Weighted clusters for the spin-1 Heisenberg model on the bilayer Lieb lattice, J = (0.5, 0.5, 1)

Spins 1 sit on the infinite bilayer Lieb lattice. Its 2D cell has six sites (A1, A2, B1 to B4), and B1(0,1) is B1 shifted by (0,1) cells. Each cell's eleven bonds form three symmetry classes:
class 1, J₁ = 0.5: A1–B1, A1–B1(0,1), A1–B3, A1–B3(−1,0), A2–B2, A2–B2(0,1), A2–B4, A2–B4(−1,0) (in a layer, making separate nets)
class 2, J₂ = 0.5: A1–A2 (rungs, making dimers)
class 3, J₃ = 1: B1–B2, B3–B4 (rungs, making dimers)
H = Σ J Sᵢ·Sⱼ counts each bond once, with ħ = 1. Bound the ground-state energy per site, e.

Bounds are rounded outwards (lower ones down, upper ones up). Unless stated otherwise, gaps and percentages come from the printed numbers.

Let c₁, c₂, c₃ be the means of ⟨S·S⟩ over each class. Then e = (2/3)c₁ + (1/12)c₂ + (1/3)c₃. Adding angular momenta shows c₁ + c₃ ≥ −3 on a two-arm star (B1, A1, B2), 2c₁ + c₂ ≥ −4 on a three-arm star (A1, A2, B1, B3) and 2c₁ + c₃ ≥ −4 on a three-arm star (B1, A1, B2, A1(0,−1)). Multiplying by 1/6, 1/12 and 1/6 and summing gives e ≥ −1.5000.

Any state bounds e from above. These repeat a unit along the given cell vectors, perhaps with commuting or disjoint gates on top, so that interval arithmetic can evaluate them on the infinite lattice.
optimized unit | repeated by | e ≤
six unentangled spins | (1,0) (0,1) | −1.0833
six spins with 11 commuting gates exp(−iθSᶻSᶻ), one a bond, in local axes | (1,0) (0,1) | −1.2665
one 10-site and one 8-site cluster | (1,1) (1,−2) | −1.2615
one 10-site and one 8-site cluster joined by four 3-site and two 2-site gates | (1,0) (0,3) | −1.3034

For Anderson's cluster bound, spread one cell's total couplings, 4 for c₁, 0.5 for c₂ and 2 for c₃, over the matching terms in a cluster, to make an operator W. Averaged over its symmetry copies, ⟨W⟩ = 6e in the ground state, so e ≥ λ/6 for its lowest eigenvalue λ. The weights can be tuned, and other terms added with weights that cancel over equivalent places, since neither changes that average. These are five of 22 clusters tried with tuned weights, each the best trade-off of bound and simplicity in its size range, except III, picked as a weaker contrast:
I, B1 with its three neighbours and one further site: B1, A1(0,−1), A1, B2, A2(0,−1)
II, a class-1 bond with three of its six neighbours and one further site: A1, B1, A2, B2, A1(0,−1), B2(0,1)
III, a square with two of its eight neighbours: A1, A2, B2, B1, B1(0,1), B2(0,1)
IV, B1 with its three neighbours and four further sites: B1, A1(0,−1), A1, B2, A2(0,−1), A2, B3(0,−1), B3(−1,−1)
V, B1 with its three neighbours and five further sites: B1, A1(0,−1), A1, B2, A2(0,−1), A2, B1(0,−1), B3(0,−1), B3(−1,−1)

The table has certified lower bounds on e, with the number of free weights in brackets. The gap is from a row's best bound to the best trial state's energy, relative to that energy's magnitude, 1.3034.
cluster | sites | bonds by class | equal weights | tuned weights | added pair terms | added four-site terms | gap | seconds
I | 5 | 3+1+1 | −1.4773 | −1.4507 (2) | −1.4507 (8) | −1.4507 (9) | 11% | 0.1
II | 6 | 4+1+1 | −1.4466 | −1.4306 (3) | −1.4172 (12) | −1.4172 (14) | 8.7% | 0.2
III | 6 | 4+1+2 | −1.5181 | none free | none free | none free | 16% | 0.1
IV | 8 | 6+2+1 | −1.4222 | −1.3965 (5) | −1.3901 (22) | −1.3900 (51) | 6.6% | 3
V | 9 | 7+2+1 | −1.4058 | −1.3793 (6) | −1.3588 (30) | not run | 4.3% | 5
On V, tuned weights close 26% of the gap from −1.4058 and added pair terms 20%. The 5 sites of I beat the 6 of III by 0.0674.

Number the sites of V from 1 to 9. Each row's terms share its weight evenly.
for | terms | equal weight | mean in a ground state of that W | tuned weight
c₁ | 1–2 | 4/7 | −0.848 | 1.1
c₁ | 1–3 | 4/7 | −1.179 | 0.6
c₁ | 2–7 | 4/7 | −1.270 | 0.4
c₁ | 2–8, 2–9 | 8/7 | −1.270 | 0.9
c₁ | 4–5 | 4/7 | −1.083 | 0.5
c₁ | 4–6 | 4/7 | −1.110 | 0.5
c₂ | 2–5 | 0.25 | −1.016 | 0.5
c₂ | 3–6 | 0.25 | −1.504 | 0
c₃ | 1–4 | 2 | −1.607 | 2
Equal weights let c₁ be −1.270 on 2–8 but −0.848 on the equivalent 1–2. Tuning gives these two terms the weights 0.45 and 1.1, and both means become −1.145 in a mixture of the tuned W's lowest states. For total Sᶻ = 1, 2, 3, 4, 5, W's lowest levels are −8.2767, −8.2767, −8.2767, −7.9510, −7.4207, and no other sector goes below the least of them. With these rounded weights, interval Cholesky factorization proves W ≥ −8.2767, so e ≥ −1.3795. The table's −1.3793 comes from a separate certificate, with the weights tuned to seven decimals.

That optimum still tells apart operators that the lattice makes equivalent. Added terms equalize the sets (a), (b) and (c) in turn, each the best of up to four tried, using seven of the 24 further free weights.
set | added terms | mean just before its turn | weight
(a) | S·S on 1–8, 1–9 | 0.793 | −0.35
(a) | S·S on 7–8, 7–9 | 1.000 | 0.35
(b) | S·S on 1–7 | 0.754 | −0.175
(b) | S·S on 8–9 | 1.000 | 0.175
(c) | S·S on 1–5 | 0.937 | 0.049
(c) | S·S on 1–6 | 0.901 | −0.784
(c) | S·S on 2–4 | 0.901 | −0.16
(c) | S·S on 3–4 | 0.937 | 0.361
(c) | S·S on 5–7 | 0.923 | 0.178
(c) | S·S on 5–8, 5–9 | 0.923 | 0.356
The nine earlier weights are now 1.176, 0.681, 0.568, 1.136, 0.281, 0.158, 0.534, −0.034, 2. With this rounding, W ≥ −8.1547, so e ≥ −1.3592, a gain of 0.0203. With unrounded weights, the three steps bring 48%, 37% and 15% of the gain. The table's −1.3588 comes from a separate certificate, with all 30 free weights tuned to seven decimals.

The best lower bound is the table's entry for V with added pair terms, whose certificate isn't printed. So −1.3588 ≤ e ≤ −1.3034, which is 0.2201 to 0.2755 below the unentangled state's −1.0833. Quantum Monte Carlo on 864 sites at temperature 1/20 gives an uncertified −1.3122 ± 0.0002, 84% of the way from the lower bound to the upper.
uncertified mean | optimum of cluster V | best trial state | difference × coefficient in e
c₁ | −1.1239 | −1.0550 | 0.0459
c₂ | −1.1814 | −1.1730 | 0.0007
c₃ | −1.5331 | −1.5071 | 0.0087
The last column adds up to 0.0553, which differs from cluster V's gap of 0.0554 owing to rounding.

Retuning cluster IV, without added terms, at other values of J₂ gives these bounds, beside its uncertified means:
J₂ | e ≥ | c₁ | c₂ | c₃
−0.1 | −1.2819 | −1.24 | −1.02 | −1.41
0.1 | −1.3176 | −1.23 | −1.11 | −1.44
0.3 | −1.3559 | −1.21 | −1.19 | −1.46
0.7 | −1.4391 | −1.18 | −1.31 | −1.51
0.9 | −1.4835 | −1.16 | −1.35 | −1.53
1.3 | −1.5765 | −1.12 | −1.44 | −1.57
Used as a trial state at another J₂, the original ground state has energy e + ((1/6)c₂)(J₂ − 0.5), which can't be below that row's bound. Since e ≤ −1.3034, J₂ = −0.1 gives c₂ ≤ (−1.2819 + 1.3034)/(−0.1) ≤ −0.215.